A one-dimensional cluster ABC with contact forces

The real line holds one particle A of mass 4, one particle B of mass 3 and one particle C of mass 3. H = Σpᵢ²/2mᵢ + Σgᵢⱼδ(xᵢ − xⱼ) over three pairs (ħ = 1), where g(AB) = 2, g(AC) = −3 and g(BC) = −3. Is ABC stable, and where is the bottom E of its spectrum?

Decimal bounds, including those on the margin of stability, are rounded outwards (lower ones down, upper ones up). Percentages come from the printed bounds.

A pair of reduced mass μ has the cusp exp(−κ|x|), with κ = −μg: κ(AB) = −2 × 12/7 = −24/7, κ(AC) = 3 × 12/7 = 36/7 and κ(BC) = 3 × 3/2 = 9/2. So AC is bound at −½ × 36/7 × 3 = −54/7 and BC is bound at −½ × 9/2 × 3 = −27/4.

Hall–Post: the internal kinetic energy is the sum of the pairs' relative ones with weights (mᵢ + mⱼ)/10, and each weight divides that pair's energy. Dropping the AB repulsion leaves E ≥ −(54/7)/(7/10) − (27/4)/(3/5) = −4365/196 ≥ −22.2705.

Barta: E is at least the least Hψ/ψ of any positive ψ. The product ψ of the three cusps cancels every δ, and decays in each gap at the rate a = Σκ of the pairs spanning it. With vᵢ = −∂ᵢ ln ψ/mᵢ, the three orderings up to reflection have
ordering | a | v | Hψ/ψ = −Σ½mv² | probability
ABC | 12/7, 135/14 | −3/7, −37/14, 45/14 | −18/49 − 4107/392 − 6075/392 = −5163/196 | 5/58
ACB | 12/7, 15/14 | −3/7, 3/14, 5/14 | −18/49 − 27/392 − 75/392 = −123/196 | 45/58
BAC | 15/14, 135/14 | −5/14, −15/7, 45/14 | −75/392 − 450/49 − 6075/392 = −4875/196 | 4/29
The least value, in ABC, proves E ≥ −5163/196 ≥ −26.3419. The probabilities go as 1/Πa, and averaging gives E ≤ −5025/812 ≤ −6.1884.

The v need not be a gradient. Squaring ∂ᵢ + mᵢvᵢ proves E ≥ −max Σ½mv² whenever the separation speeds of two neighbours, before and after their exchange, add up to at least −2g: −4 for AB, 6 for AC and 6 for BC. The optimum rounds to this, with v reversed and negated in mirror images.
ordering | v | Σ½mv²
ABC | 0, −2.09, 2.1 | 13.16715
ACB | −1.79, 0.29, 2.1 | 13.14935
BAC | 0, −1.68, 2.24 | 13.1712
In BAC, for instance, BA has −1.68 − 2.09 = −3.77 with ABC and AC has 3.92 + 2.08 = 6 with BCA. Hence E ≥ −13.1712.

For an upper bound, let the rate in a gap depend freely on the two groups that it separates: a = 4.2 for A–BC, 3.4 for B–AC and 8.4 for C–AB.
ordering | probability | v | Σ½mv² | contacts Σga
ABC | 0.2125 | −1.05, −1.4, 2.8 | 16.91 | 8.4 − 25.2 = −16.8
ACB | 0.5250 | −1.05, 4/15, 17/15 | 4.238 | −12.6 − 10.2 = −22.8
BAC | 0.2625 | −17/15, −1.25, 2.8 | 16.81 | 6.8 − 25.2 = −18.4
The unrounded entries give E ≤ −10.1395, and sums of 3, 8 and 24 such functions give −10.5301, −10.8338 and −10.8764 (0.38 s).

Against E ≤ −10.8764, relative gaps are 105% for Hall–Post, 142% for Barta and 21% for the unrounded v, whose bound is −13.1628 (5 ms). Dropping the AB repulsion lowers that to −15.674. Uncertified, the optimum's multipliers (and the trial state) give probability 0.326 (0.469) to ACB, 0.347 (0.293) to BAC and 0.327 (0.238) to ABC, while ⟨δ⟩ is under 0.01 (1.42) for AB, 4.67 (4.50) for AC and 4.10 (3.70) for BC.

Thresholds are −54/7 for B + AC, −27/4 for A + BC and 0 for C + AB. So ABC is stable, by at least 3.1621 and at most 5.4486, against B + AC.